The vertical singlet–triplet gap of o-quinone methide, by partitioning

o-Quinone methide, C₇H₆O, is the planar ring C(O)–C(CH₂)–CH–CH–CH–CH, numbered 1 to 6 in that order, with O7 on C1 and C8 on C2. The ring atoms lie on a circle in the yz plane, with z pointing from its centre to C1 and numbers increasing from +z towards +y, and outside bonds are radial (120° angles within substituents). It has C1–C2 = 1.51, C2–C3 = 1.46, C3–C4 = 1.36, C4–C5 = 1.45, C5–C6 = 1.36, C6–C1 = 1.47, C1–O7 = 1.23, C2–C8 = 1.35 and C–H = 1.09 Å. Ĥ is the Coulomb Hamiltonian of 8 π electrons (48 more are frozen) in 8 orbitals: π₁² π₂² π₃² π₄² of Hartree–Fock (RHF) in cc-pVDZ, and the 4 virtual π combinations closest to the STO-3G space. Its rounded integrals define a finite-basis problem, not the continuum one. Energies are in mEh, with totals counted from E(RHF) = −343.417 Eh. The Fock levels are π₁ −551, π₂ −462 (28% on O7), π₃ −402, π₄ −309, π₅ 112 (28% on C8), π₆ 273 (29% on C1), π₇ 286 (27% on C5) and π₈ 456 (19% each on C1 and C2). Percentages are uncertified weights of orbitals on atoms and, below, of vectors in excitations i → a of the RHF determinant (only the largest are listed). The active orbitals are then relaxed to minimize the mean energy of the two states below (CASSCF), and keep their names.

Bound G = E(triplet) − E(singlet) between the lowest states of each spin in these orbitals (labels in Cs), from growing sets of perturbatively selected configurations. Bounds are rounded outwards. Widths are taken from the printed bounds; other table entries, intermediate steps and diagnostics use unrounded values.

As an exception, the bounds on G come from the printed bounds on the two energies. The Ritz bound U is rounded up.

Each set starts from the heaviest configuration in its spin's lowest state, as found by an untimed diagonalization. The kept configurations give a Ritz bound U, with residual r. Replacing Ĥ's block among the others by anything smaller gives a lower bound, as a small Schur complement. Two choices are a flat floor q, and a scaled diagonal U + κ(D − U), with D each configuration's mean energy. The best q and κ are found from that whole block, and proved by Cholesky factorizations. For small r, the scaled bound is usually about U − e₂/κ, where e₂ = Σr²/(D − U) is the second-order correction.

The singlet (1764 ¹A′ states) starts from RHF's occupations. Its largest second-order terms are 7.48 (π₃ π₄ → π₅ π₇), 6.36 (π₂ π₄ → π₅ π₆) and 6.12 (π₄² → π₅²). With a residual norm of 280.24 and q = 60, the flat bound is 32.07 − √(27.93² + 280.24²) ≈ −249.6.
kept | ms | U | ‖r‖ | q | flat bound | e₂ | κ | scaled bound | state that limits κ
1 | 2300 | 4.2 | 280 | 60 | −249.6 | 93.0 | 0.11 | −230.9 | 31% π₄² → π₅²
6 | 2200 | −21.5 | 267 | 103 | −241.1 | 74.4 | 0.21 | −211.3 | 15% π₂ → π₅
28 | 2300 | −64.9 | 206 | 128 | −217.6 | 37.2 | 0.26 | −182.1 | 13% π₂ → π₅
107 | 2100 | −99.0 | 124 | 217 | −163.1 | 10.1 | 0.40 | −128.8 | 6.9% π₂ π₃ → π₅²
314 | 1800 | −107.9 | 77.5 | 301 | −128.4 | 3.45 | 0.46 | −116.8 | 4.7% π₂ π₃² → π₅² π₇
794 | 3600 | −111.5 | 33.3 | 456 | −114.0 | 0.545 | 0.59 | −112.6 | 2.6% π₁ π₂ π₃ → π₅ π₈²
With 314 kept, the scaled bound is 4.6 under the uncertified −112.190, and the flat one 16. Plain U − e₂ is no bound: with 1 kept it gives −88.8, above that −112.190.

The triplet (2352 ³A′ states) starts from π₄ → π₅. Left outside is a state that is 54% π₃ → π₅, too low for a useful κ. With a residual norm of 268.58 and q = 33, the flat bound is 71.07 − √(38.07² + 268.58²) > −200.3.
kept | ms | U | ‖r‖ | q | flat bound | e₂ | κ | scaled bound | state that limits κ
1 | 2400 | 109.2 | 269 | 33 | −200.3 | – | – | – | 54% π₃ → π₅
9 | 5100 | 70.8 | 259 | 111 | −173.2 | 80.2 | 0.10 | −150.9 | 45% π₂ → π₅
33 | 5500 | 36.2 | 220 | 120 | −168.8 | 49.3 | 0.19 | −122.4 | 32% π₂ → π₅
131 | 4900 | −1.9 | 151 | 243 | −94.4 | 18.7 | 0.36 | −57.9 | 11% π₂ π₄ → π₅²
403 | 4600 | −19.4 | 98.9 | 300 | −65.2 | 6.35 | 0.47 | −35.7 | 2.7% π₂ π₃² → π₅ π₆ π₇
1058 | 8800 | −25.7 | 54.8 | 487 | −33.2 | 1.68 | 0.60 | −28.9 | 2.5% π₁ π₂ π₃² → π₅² π₈²
With 403 kept, the scaled bound is 8.0 under the uncertified −27.730, and the flat one 37. Plain U − e₂ is no bound: with 9 kept it gives −9.4, above that −27.730. Ignoring the signs outside the kept 403, as Gershgorin's discs do, would cut κ from 0.47 to −1.41.

Row by row, with the better lower bound, G lies in [−204.5, 340.1], [−129.4, 282.1], [−57.5, 218.3], [41.1, 126.9], [72.2, 97.4] and [82.6, 86.9]. The last is [2.24, 2.37] eV, with a width of 5.1% of the uncertified |G| = 84.46 mEh. In this space the singlet is lower, as row 4 is the first to show.